Exactly solvable pieces for the spin-1/2 Heisenberg model on a bond-depleted face-centred cubic lattice, J = (1, 2/3)

Spins 1/2 sit on an infinite face-centred cubic lattice with 1/4 of its bonds removed. Its 3D cell has two sites (A, B), and B(0,−1,0) is B shifted by (0,−1,0) cells. Each cell's nine bonds form two symmetry classes:
class 1, J₁ = 1: A–B, A–B(0,−1,0), A–B(0,0,−1), A–B(1,−1,0), A–B(−1,0,−1), A–B(0,−1,−1) (making a connected net)
class 2, J₂ = 2/3: A–A(1,0,0), A–A(0,1,0), A–A(1,−1,0) (making sheets)
H = Σ J Sᵢ·Sⱼ counts each bond once, with ħ = 1. Bound the ground-state energy per site, e.

Decimal bounds are rounded outwards (lower ones down, upper ones up). Gaps and percentages come from the printed numbers.

Let cₖ be the mean of ⟨S·S⟩ over class k. The classes have 3 and 3/2 bonds per site, so e = 3c₁ + c₂. An operator inequality on a small piece, averaged over its symmetry copies, constrains c₁ and c₂ in any state. Minimizing e under such constraints gives a lower bound. A piece's sites are numbered as listed, and a sum of spins shares its letter with its quantum number.

Single bonds allow −3/4 ≤ c₁, c₂ ≤ 1/4, so e ≥ −3, with the optimum c = (−3/4, −3/4).

Stars.
(a) On the six-arm star {A, B, B(0,−1,0), B(0,0,−1), B(1,−1,0), B(−1,0,−1), B(0,−1,−1)}, K = S₂+…+S₇ and T = S₁+K give S₁·K = (1/2)T(T+1) − (1/2)K(K+1) − 3/8, with minimum −2 at (K, T) = (3, 5/2) (next −3/2 at (2, 3/2), then −1 at (1, 1/2)). Its six bonds of class 1 give 6c₁ ≥ −2, which the last optimum's −9/2 violates.
(b) On the twelve-arm star {A, B, A(1,0,0), A(−1,0,0), A(0,1,0), A(0,−1,0), B(0,−1,0), B(0,0,−1), A(1,−1,0), A(−1,1,0), B(1,−1,0), B(−1,0,−1), B(0,−1,−1)}, K = S₂+…+S₁₃ and T = S₁+K give S₁·K = (1/2)T(T+1) − (1/2)K(K+1) − 3/8, with minimum −7/2 at (K, T) = (6, 11/2) (next −3 at (5, 9/2), then −5/2 at (4, 7/2)). Its six class-1 and six class-2 bonds give 6c₁ + 6c₂ ≥ −7/2, which the last optimum's −9 violates.
By (a) and (b), e = (1/3)(6c₁) + (1/6)(6c₁ + 6c₂) ≥ −2/3 − 7/12 = −5/4, now at c = (−1/3, −1/4).

Simplices.
(c) On the triangle {A, B, A(0,1,0)}, T = S₁+S₂+S₃ gives S₁·S₂ + S₁·S₃ + S₂·S₃ = (1/2)T(T+1) − 9/8, with minimum −3/4 at T = 1/2 (next 3/4 at 3/2). Its bonds 1–2, 2–3 (class 1) and 1–3 (class 2) give 2c₁ + c₂ ≥ −3/4, which the last optimum's −11/12 violates.
By (a) and (c), e = (1/6)(6c₁) + (2c₁ + c₂) ≥ −1/3 − 3/4 = −13/12, now at c = (−1/3, −1/12).

Complete multipartite pieces.
(d) On the square {A, A(1,0,0), B(0,0,−1), B(1,−1,0)} (opposite corners first), K = S₁+S₂, L = S₃+S₄ and T = K+L give K·L = (1/2)T(T+1) − (1/2)L(L+1) − (1/2)K(K+1), with minimum −2 at (K, L, T) = (1, 1, 0) (next −1 at (1, 1, 1)). Its four bonds of class 1 give 4c₁ ≥ −2, which the last optimum's −4/3 satisfies.
They gain nothing, as c = (−1/3, −1/12) still satisfies all 5 inequalities kept for these pieces. The others aren't listed here.

Pieces with weighted inner bonds.
(e) On the 7-site piece {B, A, A(0,1,0), A(−1,1,0), A(0,0,1), A(1,0,1), A(0,1,1)}, K = S₂+S₃+S₄, L = S₅+S₆+S₇, M = K+L and T = S₁+M give 3S₁·M + S₅·S₆ + S₅·S₇ + S₆·S₇ + S₂·S₃ + S₂·S₄ + S₃·S₄ = (3/2)T(T+1) − (3/2)M(M+1) + (1/2)L(L+1) + (1/2)K(K+1) − 27/8, with minimum −9/2 at (K, L, M, T) = (1/2, 1/2, 1, 1/2), (1/2, 3/2, 2, 3/2) and (3/2, 3/2, 3, 5/2) (next −3 at (1/2, 3/2, 1, 1/2) and (3/2, 3/2, 2, 3/2)), up to swapping like groups of sites. Its six class-1 and six class-2 bonds, counted with their weights, give 18c₁ + 6c₂ ≥ −9/2, which the last optimum's −13/2 violates.
By (e), e = (1/6)(18c₁ + 6c₂) ≥ −3/4, now at c = (−1/3, 1/4).

Trial states give upper bounds.
Put B down and A up in every cell. Then 6 of 6 and 0 of 3 bonds are antiparallel, so c = (−1/4, 1/4) and e ≤ −1/2 = −0.5.
On each antiparallel bond, with i up and j down, now apply exp(−2iθ SˣᵢSʸⱼ), and write s = sin θ, u = cos θ. These gates commute, and a partner of spin S shortens a site's mean spin by u^(2S). Summing 2S over a site's partners gives m = 6. With g = uᵐ⁻¹, a gated bond's ⟨S·S⟩ is multiplied by gᵢgⱼ + s(gᵢ + gⱼ), and any other's by u^(2S) for each partner that its ends don't share:
  c₁ = −(1/4)u¹⁰ − (1/2)su⁵
  c₂ = (1/4)u⁸
At s = 0.22, c ≈ (−0.29225, 0.20500) and e ≤ −0.6717.

Each row keeps the pieces above it, except in the last column. Gaps run from the exact fractions above to the −0.6717 of the gated state, relative to its magnitude.
pieces added | inequalities kept for these pieces (the strongest for each left side) | e ≥ | gap | e ≥ from these and single bonds
single bonds | 4 | −3.0000 | 347% | −3.0000
stars | 7 | −1.2500 | 86% | −1.2500
simplices | 3 | −1.0834 | 61% | −1.2500
complete multipartite pieces | 5 | −1.0834 | 61% | −1.7500
pieces with weighted inner bonds | 58 | −0.7500 | 12% | −0.7500
The last column also rests on:
  4c₁ + 2c₂ ≥ −5/2, from equal weights on the complete bipartite graph of 2 + 3 sites {A, A(1,0,0), A(0,1,0), B(0,0,−1), B(1,−1,0)}
  for simplices, e = (1/2)(−c₂) + (3/2)(2c₁ + c₂) ≥ −1/8 − 9/8 = −5/4
  for complete multipartite pieces, e = (1/4)(4c₁) + (1/2)(4c₁ + 2c₂) ≥ −1/2 − 5/4 = −7/4
Of the inequalities kept in all rows together, 67 aren't printed above, as no bound in the table needs them.

So −0.7500 ≤ e ≤ −0.6717. With e ≤ −0.6717, single bonds and the lettered inequalities force −0.334 ≤ c₁ ≤ −0.044; c₂ ≥ −0.540.

Varying J₂ alone also uses:
  15c₂ ≥ −13/4, from weights 2 (1–2, 1–3, 1–4, 1–5, 1–6, 1–7) and 1 (2–3, 4–5, 6–7) on the three-triangle windmill {A, A(1,0,0), A(0,1,0), A(−1,0,0), A(−1,1,0), A(0,−1,0), A(1,−1,0)}
The bound is then a broken line:
J₂ | optimal c | e ≥
0 to 2/3 | (−1/3, 1/4) | −1 + (3/8)J₂
2/3 to 2 | (−8/45, −13/60) | −8/15 − (13/40)J₂